SiH₃ torsion in fluorodisilane: the A–E splitting

The SiH₃ group of fluorodisilane (SMILES F[SiH2][SiH3]) turns about its Si–Si bond. In cm⁻¹, on 2π-periodic functions,

H = −3.39 d²/dφ² + V, V = 353(1 − cos 3φ)/2.

V was fitted to MP2/def2-TZVPP energies along a relaxed scan, and F = 3.39 comes from the reduced moment of inertia; the rounded numbers define H.

H mixes the waves exp(imφ) only within a class of m modulo 3. Let E_A and E_E be the lowest levels for m ≡ 0 and m ≡ 1, and bound δ = E_E − E_A. All claims are about this model, not about experiment.

Bounds, including derived ones, are rounded outwards (lower ones down, upper ones up). Widths, ratios and the difference of two Ritz values come from the printed numbers.

With c = cos 3φ, V = 176.5 − 176.5c ≥ 0. The positive function exp(bc) has local energy Hψ/ψ = V + 30.51(bc − b²(1 − c²)). At b = 1.57 that is 101.2959 − 128.5993c + 75.2041c², least at c = 0.855, so by Barta's inequality both levels are at least 46.31.

In plane waves the diagonal is 3.39m² + 176.5, and m is coupled to m ± 3 by −88.25. For E_E keep the 5 waves m = −5, −2, 1, 4, 7, whose diagonal entries are 261.25, 190.06, 179.89, 230.74, 342.61. The lowest eigenvector of this block is about (0.244, 0.580, 0.665, 0.385, 0.117), and gives E_E ≤ 51.74.

Since V ≥ 0 and E_E ≤ 51.8, on the omitted waves H − E_E is at least the diagonal matrix 3.39m² − 51.8, which is 165.16 at m = −8 and 287.2 at m = 10, and larger beyond. Eliminating them (a Schur complement) therefore takes at most Σₘ H_am H_mb/(3.39m² − 51.8) from the block, as a matrix in a and b. The corners lose 88.25²/165.16 = 47.155 at m = −5 and 88.25²/287.2 = 27.117 at m = 7. With 47.74 subtracted from its diagonal, the lowered block has the positive pivots 166.4, 95.50, 50.60, 29.10, 0.079. So E_E ≥ 47.74.

Keeping more waves of least |m| in each class gives:

waves | E_A | E_E | δ | width/final δ | time
1 | ≤ 176.5 | ≤ 179.9 | no bound | – | 1 ms
3 | [−14, 67] | [−298, 69] | [−365, 83] | 430000 | 9 ms
5 | [48.79, 51.21] | [47.74, 51.74] | [−3.5, 3.0] | 6200 | 20 ms
7 | [49.884, 49.948] | [49.86, 49.99] | [−0.09, 0.11] | 190 | 30 ms
9 | [49.90223, 49.90307] | [49.9030, 49.9050] | [−0.0001, 0.0028] | 2.8 | 50 ms
11 | [49.9023957, 49.9024014] | [49.903447, 49.903465] | [0.001045, 0.001070] | 0.024 | 70 ms
13 | [49.902396523, 49.902396545] | [49.903450525, 49.903450601] | [0.001053980, 0.001054078] | 9.3×10⁻⁵ | 90 ms

With 1 wave the omitted floor, 30.51 at |m| = 3, is not above the rounded upper bound 176.5, so E_A has no Schur bound. Barta's bound misses E_A by 3.6, or 3400 times δ, and the Schur bound overtakes it with 5 waves. The two levels' brackets separate with 11 waves. The difference of two Ritz values is no bound: with 7 waves it is 0.042. For fluorodisilane the splitting is 31.597 to 31.601 MHz, 0.000311 of the free rotor's value 3.39 cm⁻¹.

Changing one thing at a time:

change | waves | E_A | δ | lower end/0.001053980
SiD₃ (F = 1.97) | 17 | [38.413, 38.414] | [1.346×10⁻⁵, 1.347×10⁻⁵] | 0.0128
SiT₃ (F = 1.5) | 19 | [33.650, 33.651] | [9.351×10⁻⁷, 9.352×10⁻⁷] | 0.000887
coefficient 353 lowered to 300 | 13 | [45.839, 45.840] | [0.002683, 0.002684] | 2.55
coefficient 353 raised to 410 | 15 | [53.941, 53.942] | [0.0004118, 0.0004119] | 0.391

Here H is Mathieu's operator with q = 353/30.51 ≈ 11.5700. The deep-well formula 183.06·√(2/π)·q^(3/4)·exp(−4√q) gives 0.001130, which is 1.07 times the certified 0.001053980.

Gaps and ratios use the printed bounds unless stated. Intermediate decimals and uncertified values are each rounded from full precision. The final splitting is the row with 13 waves.